Two-sided bounds for a Dirac particle in an algebraic well

In the continuum in three dimensions (ħ = c = 1, unit mass), the radial Dirac equations are G′ + κG/r = (1 + E − V)F and F′ − κF/r = (1 − E + V)G, with V = −1.2/(1 + 0.01r²)². Bound the lowest level above −1 for κ = −1 (1s1/2), κ = −2 (2p3/2) and κ = 1 (2p1/2). Errors are relative to the binding energy 1 − E.

Bounds are rounded outwards (lower ones down, upper ones up). Errors come from the printed numbers.

Eliminating F shows that Q = ∫[(G′ + κG/r)²/(1 + E − V) + (1 − E + V)G²] dr vanishes on an eigenfunction. Its denominator is positive for E > −1, as V ≤ 0. Completing the square with any guess y(r) for −F/G gives Q ≥ ∫(1 + y²)(L − E)G² dr, where L = V + (1 − y² + y′ − 2κy/r)/(1 + y²). So E ≥ inf L. Since Q falls as E rises, any G with Q < 0 at a trial energy under 1 puts a level below it (Talman's minimax). Averages are taken in G². From a simple start, and with coefficients from convex optimization, each step adds the term that does best and can be rounded and proved in interval arithmetic, with near ties going to the shorter formula. A few of the others, picked by rank, are compared with it, using unrounded and uncertified optima. The tables give L at a few radii, the lower bound's error, and the time to round and prove it. Errors are measured from the middle of a validated node count's interval.

Take κ = −1 (1s1/2).
1. With y = 0.2, L = V + (0.96 + 0.4/r)/1.04 ≥ 0.005, tightest at r ≈ 2.1.
2. Adding r/(100 + r²) removes 91% of the error. That gain would be 97% as large with r/√(100 + r²) and 35% with 1/(1 + r). The constant drops out. With y = 10r/(100 + r²), y′ + 2y/r = 10(300 + r²)/(100 + r²)² and L ≥ 0.0891, tightest at r ≈ 2.5.
3. Adding r/(25 + r²) removes 73% of the error. That gain would be 96% as large with r/√(25 + r²) and 2.3% with r/(0.1 + r). With y = 13r/(100 + r²) − 0.788r/(25 + r²), y′ + 2y/r = 13(300 + r²)/(100 + r²)² − 0.788(75 + r²)/(25 + r²)² and L ≥ 0.0954, tightest at r ≈ 0 and 3.4.
4. Adding r/√(100 + r²) removes 70% of the error. That gain would be 89% as large with r/(10 + r) and 46% with 1/(10 + r). With y = 2r/(100 + r²) − 0.28r/(25 + r²) + 0.902r/√(100 + r²), y′ + 2y/r = 2(300 + r²)/(100 + r²)² − 0.28(75 + r²)/(25 + r²)² + 1.804(150 + r²)/(100 + r²)^(3/2) and L ≥ 0.097, tightest at r ≈ 0 and 3.3.
A node count gives 0.0976964 < E < 0.0976965.
step | L(0.5) | L(1.4) | L(2.5) | L(3.8) | L(6) | error | time
1 | 0.498 | 0.043 | 0.014 | 0.108 | 0.338 | 10% | 10 ms
2 | 0.0990 | 0.0938 | 0.0892 | 0.1014 | 0.1774 | 0.95% | 40 ms
3 | 0.0958 | 0.0972 | 0.0968 | 0.0959 | 0.1270 | 0.25% | 0.1 s
4 | 0.09711 | 0.09753 | 0.09734 | 0.09724 | 0.10719 | 0.077% | 0.2 s
G = r e^(−0.56r) has ⟨V⟩ ≈ −1.02496 and ⟨0.56²/(1.123 − V)⟩ ≈ 0.14693, whose sum is below −0.877, so E ≤ 0.123 (2.8%). G = r e^(−1.36√(r² + 36)) has ⟨V⟩ ≈ −1.04567673 and ⟨(1.36r/√(36 + r²))²/(1.097707 − V)⟩ ≈ 0.14338365, whose sum is below −0.902293, so E ≤ 0.097707 (0.0012%). The Schrödinger equation gives about 0.10121, rest mass included, which these bounds exclude even without the node count.

Take κ = −2 (2p3/2).
1. With y = 0.3, L = V + (0.91 + 1.2/r)/1.09 ≥ 0.191, tightest at r ≈ 3.1.
2. Adding r/(100 + r²) removes 85% of the error. That gain would be 89% as large with e^(−0.2r). The constant drops out. With y = 10r/(100 + r²), y′ + 4y/r = 10(500 + 3r²)/(100 + r²)² and L ≥ 0.258, tightest at r ≈ 3.6.
3. Adding r/(25 + r²) removes 68% of the error. That gain would be 97% as large with r/√(100 + r²). With y = 12.2r/(100 + r²) − 0.72r/(25 + r²), y′ + 4y/r = 12.2(500 + 3r²)/(100 + r²)² − 0.72(125 + 3r²)/(25 + r²)² and L ≥ 0.2659, tightest at r ≈ 0 and 3.9.
A node count gives 0.2696224 < E < 0.2696225.
step | L(1) | L(2.3) | L(3.4) | L(4.8) | L(7) | error | time
1 | 0.759 | 0.231 | 0.194 | 0.272 | 0.452 | 11% | 10 ms
2 | 0.293 | 0.271 | 0.259 | 0.269 | 0.337 | 1.6% | 40 ms
3 | 0.2677 | 0.2692 | 0.2666 | 0.2689 | 0.3078 | 0.51% | 0.1 s
G = r² e^(−0.7r) has ⟨V⟩ ≈ −0.93472 and ⟨0.7²/(1.288 − V)⟩ ≈ 0.22198, whose sum is below −0.712, so E ≤ 0.288 (2.5%). G = r² e^(−1.23√(r² + 25)) has ⟨V⟩ ≈ −0.95163974 and ⟨(1.23r/√(25 + r²))²/(1.269664 − V)⟩ ≈ 0.22130369, whose sum is below −0.730336, so E ≤ 0.269664 (0.0057%).

Take κ = 1 (2p1/2).
1. With y = −1.26/r + 0.26, y′ − 2y/r = 3.78/r² − 0.52/r and L ≥ 0.18, tightest at r ≈ 0 and 3.1.
2. Adding e^(−0.2r) removes 94% of the error. That gain would be 99% as large with r/(100 + r²). With y = −1.06/r + 0.65 − 0.841e^(−0.2r), y′ − 2y/r = 3.18/r² − 1.3/r + 0.1682(10 + r)e^(−0.2r)/r and L ≥ 0.2463, tightest at r ≈ 3.9.
3. Adding r/√(25 + r²) removes 89% of the error. That gain would be 95% as large with r e^(−r). With y = −1.14/r + 1.6 − 1.7387e^(−0.2r) − 0.8372r/√(25 + r²), y′ − 2y/r = 3.42/r² − 3.2/r + 0.34774(10 + r)e^(−0.2r)/r + 0.8372(25 + 2r²)/(25 + r²)^(3/2) and L ≥ 0.2503, tightest at r ≈ 1.5, 3.5 and 6.0.
A node count gives 0.2507867 < E < 0.2507868.
step | L(0.9) | L(2) | L(3.2) | L(4.6) | L(7) | error | time
1 | 0.467 | 0.252 | 0.180 | 0.248 | 0.450 | 9.4% | 60 ms
2 | 0.2791 | 0.2479 | 0.2480 | 0.2483 | 0.2846 | 0.60% | 0.1 s
3 | 0.25761 | 0.25068 | 0.25033 | 0.25041 | 0.25050 | 0.065% | 0.3 s
G = r² e^(−0.7r) has ⟨V⟩ ≈ −0.93472 and ⟨(3/r − 0.7)²/(1.27 − V)⟩ ≈ 0.20373, whose sum is below −0.73, so E ≤ 0.27 (2.6%). G = r² e^(−1.23√(r² + 25)) has ⟨V⟩ ≈ −0.95163974 and ⟨(3/r − 1.23r/√(25 + r²))²/(1.25083 − V)⟩ ≈ 0.20246913, whose sum is below −0.74917, so E ≤ 0.25083 (0.0058%).

Without the node counts, the best bounds above put E(−2) − E(−1) between 0.1681 and 0.1727, and E(1) − E(−2) between −0.0194 and −0.0150, which fixes the sign of this spin–orbit splitting.